From D towards DQG, one inequality at a time: nitrous oxide (N₂O) with N1–N2 at 1.4 Å, (8e, 8o)

The model geometry is linear, with these bond lengths in Å: N1–N2 1.13; N2–O 1.17. From there N1–N2 is set to 1.4 Å, the pieces moving rigidly. H is the Coulomb Hamiltonian of 8 electrons in the 8 natural orbitals of a ¹A₁ CASSCF/cc-pVDZ solution, with 7 inner orbitals (5 a₁, 1 b₁, 1 b₂) kept full. This finite model is defined by its integrals in double precision, and its lower bounds say nothing about the continuum.

Orbitals (C2v labels; main atomic weights):
1 (a₁): σ(N2–O); O 2p 52%, N2 2s 33%
2 (a₁): σ(N1–N2); N1 2p 42%, N2 2p 30%
3 (b₁), 4 (b₂): π(N1–N2); N1 2p 60%, N2 2p 29%
5 (b₁), 6 (b₂): π*(N1–N2, N2–O); N2 2p 44%, N1 2p 39%
7 (a₁): σ*(N1–N2); N1 2p 51%, N2 2s 29%
8 (a₁): σ*(N2–O); N2 2p 36%, O 2p 31%

The determinant Φ with occupations |22220000⟩ lies at −183.5465 hartree. E is H's lowest singlet eigenvalue, in millihartree (mEh) from there, and −E will be called the correlation energy. Starting from the D lower bound, how much does each short violated inequality of type Q or G buy?

Energy bounds are rounded outwards (lower ones down, upper ones up). The gaps and percentages that follow come from the printed numbers.

⟨H⟩ is linear in the one- and two-electron density matrices (the moments), so its minimum under conditions that every state obeys is a lower bound, here certified in interval arithmetic. The minimizing moments are called the optimum. With annihilators a, occupations n = a†a and their total N, ⟨B†B⟩ ≥ 0 for any linear combination B of monomials aa (D), a†a† (Q) or a†a (G). The moments are spin-invariant, and obey the sum rules ⟨X(N − 8)⟩ = ⟨XS_z⟩ = 0 for X = 1 or a†a.

Full CI (492 ¹A₁ functions) gives a state Ψ with the leading weights |22220000⟩ 0.856, |22111100⟩ 0.031, |22022000⟩ 0.030, |22200200⟩ 0.030, |21121010⟩ 0.012, |21210110⟩ 0.012 and occupations 1.985, 1.952, 1.875, 1.875, 0.125, 0.125, 0.050, 0.013. Ψ proves E ≤ −217.1 and is numerically exact, so a lower bound's gap to that is its own slack. D gives E ≥ −5774.4, a gap of 2560% of the correlation energy, and DQG gives E ≥ −239.7 (10%, in 0.2 s). Each step below finds a few monomials that expose a violation in the last optimum, imposes the condition on all their combinations (a small block of its matrix), and minimizes again. Progress is given as a share of the way from D to DQG. Moments are uncertified, and those of the D optimum include the occupations 3.880, 3.029, 0.002, 0.002, 0.002, 0.002, 1.054, 0.028.

Step 1. The optimum violates G on orbitals 1 [σ(N2–O)] and 2 [σ(N1–N2)]. For B = a†₁↑a₂↓, B†B = (1−n₁↑)n₂↓ = n₂↓ − n₁↑n₂↓ has the mean 0.006 in Ψ, but −3.917 in that optimum. Then E ≥ −5039.7, up by 734.7, and 13% of the way.

Step 2. The optimum violates Q on orbital 1 [σ(N2–O)]. For B = a†₁↑a†₁↓, B†B = (1−n₁↑)(1−n₁↓) = 1 − n₁↑ − n₁↓ + n₁↑n₁↓ has the mean 0.005 in Ψ, but −2.832 in that optimum. Then E ≥ −3664.0, up by 1375.7, and 38% of the way.

Step 3. The optimum violates G on orbitals 1 [σ(N2–O)] and 2 [σ(N1–N2)]. Take B₁ = a†₂↑a₁↓ and B₂ = a†₁↑a₂↓.
rounded mean of | Ψ | after step 2
B₁†B₁ = n₁↓(1−n₂↑) = n₁↓ − n₁↓n₂↑ | 0.023 | 0.222
B₂†B₂ = (1−n₁↑)n₂↓ = n₂↓ − n₁↑n₂↓ | 0.006 | 0.000
B₁†B₂ = a†₁↓a₂↑a†₁↑a₂↓ = −a†₁↑a†₁↓a₂↓a₂↑ | −0.002 | 1.729
In the last column B₂ has a mean square of about zero, which by Cauchy–Schwarz leaves no room for such a cross term. For B = B₁ − B₂, ⟨B†B⟩ = 0.222 + 0.000 − 2×1.729 = −3.236, against 0.033 in Ψ. Then E ≥ −3584.9, up by 79.1, and 40% of the way.

Step 4. The optimum violates Q on orbitals 1 [σ(N2–O)] and 8 [σ*(N2–O)]. For B = a†₁↑a†₈↑, B†B = (1−n₁↑)(1−n₈↑) = 1 − n₁↑ − n₈↑ + n₁↑n₈↑ has the mean 0.003 in Ψ, but −0.641 in that optimum. Then E ≥ −3322.8, up by 262.1, and 44% of the way.

Step 5. The optimum violates Q on orbitals 1 [σ(N2–O)] and 2 [σ(N1–N2)]. Take B₁ = a†₁↑a†₁↓ and B₂ = a†₁↑a†₂↓.
rounded mean of | Ψ | after step 4
B₁†B₁ = (1−n₁↑)(1−n₁↓) = 1 − n₁↑ − n₁↓ + n₁↑n₁↓ | 0.005 | 0.000
B₂†B₂ = (1−n₁↑)(1−n₂↓) = 1 − n₁↑ − n₂↓ + n₁↑n₂↓ | 0.001 | −0.260
B₁†B₂ = −(1 − n₁↑)a†₂↓a₁↓ | −0.001 | 0.875
The last column's −0.260 for B₂ is already impossible, and the cross term makes it worse. For B = B₁ − B₂, ⟨B†B⟩ = 0.000 − 0.260 − 2×0.875 = −2.010, against 0.008 in Ψ. Then E ≥ −2941.7, up by 381.1, and 51% of the way.

Step 6. The optimum violates G on orbitals 2 [σ(N1–N2)] and 4 [π(N1–N2)]. Take B₁ = a†₄↓a₂↓ and B₂ = a†₂↑a₄↑.
rounded mean of | Ψ | after step 5
B₁†B₁ = n₂↓(1−n₄↓) = n₂↓ − n₂↓n₄↓ | 0.058 | 0.260
B₂†B₂ = (1−n₂↑)n₄↑ = n₄↑ − n₂↑n₄↑ | 0.020 | −0.200
B₁†B₂ = a†₂↓a₄↓a†₂↑a₄↑ = a†₂↑a†₂↓a₄↓a₄↑ | 0.006 | −1.363
The last column's −0.200 for B₂ is already impossible, and the cross term makes it worse. For B = B₁ + B₂, ⟨B†B⟩ = 0.260 − 0.200 − 2×1.363 = −2.666, against 0.090 in Ψ. Then E ≥ −2933.4, up by 8.3, and 51% of the way.

Step 7. The optimum violates G on orbitals 2 [σ(N1–N2)] and 3 [π(N1–N2)]. Take B₁ = a†₃↑a₂↓ and B₂ = a†₂↑a₃↓.
rounded mean of | Ψ | after step 6
B₁†B₁ = n₂↓(1−n₃↑) = n₂↓ − n₂↓n₃↑ | 0.054 | 0.263
B₂†B₂ = (1−n₂↑)n₃↓ = n₃↓ − n₂↑n₃↓ | 0.016 | −0.016
B₁†B₂ = a†₂↓a₃↑a†₂↑a₃↓ = −a†₂↑a†₂↓a₃↓a₃↑ | −0.006 | 1.738
The last column's −0.016 for B₂ is already impossible, and the cross term makes it worse. For B = B₁ − B₂, ⟨B†B⟩ = 0.263 − 0.016 − 2×1.738 = −3.229, against 0.082 in Ψ. Then E ≥ −2890.5, up by 42.9, and 52% of the way.

Step 8. The optimum violates G on orbital 2 [σ(N1–N2)]. For B = a†₂↑a₂↓, B†B = (1−n₂↑)n₂↓ = n₂↓ − n₂↑n₂↓ has the mean 0.016 in Ψ, but −0.953 in that optimum. Then E ≥ −2876.9, up by 13.6, and 52% of the way.

Step 9. The optimum violates G on orbitals 1 [σ(N2–O)] and 2 [σ(N1–N2)]. For B = a†₂↑a₁↑, B†B = n₁↑(1−n₂↑) = n₁↑ − n₁↑n₂↑ has the mean 0.024 in Ψ, but −0.727 in that optimum. Then E ≥ −2860.8, up by 16.1, and 53% of the way.

Step 10. The optimum violates G on orbitals 2 [σ(N1–N2)] and 3 [π(N1–N2)]. For B = a†₂↑a₃↑, B†B = (1−n₂↑)n₃↑ = n₃↑ − n₂↑n₃↑ has the mean 0.020 in Ψ, but −0.686 in that optimum. Then E ≥ −2843.4, up by 17.4, and 53% of the way.

Some later steps, taken in the same way:
step | type | the block's lowest eigenvalue | E ≥ | of the way | gap over −E
15 | G | −0.84 | −2796.0 | 54% | 1188%
20 | G | −0.83 | −2484.9 | 59% | 1045%
30 | Q | −0.23 | −2426.0 | 60% | 1017%
40 | G | −0.22 | −2342.7 | 62% | 979%

At step 10, withdrawing the block of step 1, 2, 3, 4, 5, 6, 7, 8, 9 or 10 would cost under 0.1, under 0.1, 26.3, 65.4, 386.8, 60.4, 20.2, 7.0, 28.1 or 17.4 mEh. After step 40, the whole matrices still have an eigenvalue of −0.65 in Q and −3.3 in G.